Certified correlations of a spin-(½, 2, ½, ½) Heisenberg strip with four sites and one triangle per cell

Each cell n ∈ ℤ has spins aₙ, bₙ, cₙ and dₙ of lengths ½, 2, ½ and ½ (ħ = 1), and

H = Σₙ [aₙ·bₙ + bₙ·cₙ + aₙ·cₙ + cₙ·dₙ + dₙ·aₙ₊₁].

Bound the mean of O = aₙ·bₙ, averaged over n, in every ground state, and then other correlations.

Bounds, including those on probabilities, are rounded outwards (lower ones down, upper ones up). Widths and probabilities come from the printed bounds.

The spectrum of O runs from −1.5 to 1. A matrix-product state of bond dimension χ = 16 has energy at most U = −3.22576 per cell. A ground state of H is a trial state for H + tΣₙO, so if that operator's energy is at least L(t), then t⟨O⟩ ≥ L(t) − U.

For t = 1, that operator is the sum of the translates of

K = 2 a₂·b₂ + b₂·c₂ + a₂·c₂ + c₂·d₂ + d₁·a₂.

The lowest sectors of K begin at −3.75 for total spin 0, −4.335 for 1 and −4.691 for 2. So ⟨O⟩ ≥ (−4.691 + 3.22576)/1 ≥ −1.466.

For t = −0.25, take

K = 0.1 a₁·b₁ + 0.65 a₂·b₂ + 0.9 b₁·c₁ + 0.1 b₂·c₂ + 0.5 a₁·c₁ + 0.5 a₂·c₂ + c₁·d₁ + d₁·a₂.

The lowest sectors of K begin at −2.892 for total spin 5/2, −2.882 for 7/2 and −2.872 for 9/2. So ⟨O⟩ ≤ (−2.892 + 3.22576)/(−0.25) ≤ −1.335.

Averaged over translations, any state's density matrix on the consecutive sites d₁, a₂, b₂, c₂, d₂, a₃, b₃, c₃, d₃ (written d₁…d₃) has equal marginals on its first and last five spins. Minimizing the energy over all such matrices, at round values of t picked with hindsight from the optimization below, gives:

t | L(t) | ⟨O⟩
−0.05 | −3.1568 | ≤ −1.379
−0.02 | −3.19816 | ≤ −1.380
−0.01 | −3.21202 | ≤ −1.374
0.01 | −3.23982 | ≥ −1.406
0.02 | −3.25375 | ≥ −1.400
0.05 | −3.2957 | ≥ −1.399

With t optimized for each side (in places only coarsely), and shown rounded, the interval closes as follows. Each row rests on separate certificates, which are not printed. Widths are fractions of the operator's spectral range.

best cluster tried of each length, by L(0) | L(0) | best t found (lower, upper) | ⟨O⟩ | width | time
d₁…d₂ | −3.259 | 0.91, −0.293 | −1.465 to −1.167 | 12% | 0.6 s
a₁…b₂ | −3.242 | 0.58, −0.266 | −1.458 to −1.282 | 7.0% | 0.4 s
a₁…c₂ | −3.2307 | 0.27, −0.17 | −1.441 to −1.346 | 3.8% | 0.6 s
a₁…d₂ | −3.22607 | 0.053, −0.048 | −1.402 to −1.377 | 1.0% | 1 s
d₁…d₃ | −3.22591 | 0.028, −0.028 | −1.399 to −1.381 | 0.72% | 8 s

Without any U, d₁…d₃ allows −1.5 to 1; with U = −2.24999 (χ = 1), −1.5 to 0.158; with U = −3.2217 (χ = 2), −1.430 to −1.341.

The same method bounds other means. The last two columns, from the density matrix that gives L(0) and from the trial state, are uncertified.

operator | spectral range | proved on d₁…d₃ | width | at L(0) | trial state
aₙ·bₙ | 2.5 | −1.399 to −1.381 | 0.72% | −1.390 | −1.390
aₙ·cₙ | 1 | 0.2156 to 0.2212 | 0.56% | 0.2185 | 0.2182
cₙ·dₙ | 1 | −0.341 to −0.324 | 1.7% | −0.332 | −0.332
bₙ·dₙ | 2.5 | 0.867 to 0.883 | 0.64% | 0.875 | 0.874
cₙ·aₙ₊₁ | 1 | 0.1351 to 0.1441 | 0.90% | 0.1397 | 0.1389
aₙ·dₙ | 1 | −0.161 to −0.146 | 1.5% | −0.153 | −0.153
bₙ·aₙ₊₁ | 2.5 | −0.622 to −0.582 | 1.6% | −0.602 | −0.597
aₙ·aₙ₊₁ | 1 | 0.101 to 0.119 | 1.8% | 0.110 | 0.107
bₙ·bₙ₊₁ | 10 | 2.913 to 3.059 | 1.5% | 2.995 | 2.964

These averages over n have consequences. The spins aₙ and bₙ are entangled for at least some n, as −1.381 < −1, the limit for separable states. The term aₙ·cₙ has a positive mean energy, at least 0.215. The spins cₙ and dₙ are entangled for at least some n, as −0.324 < −0.25, and form a singlet with mean probability 57.4 to 59.1%.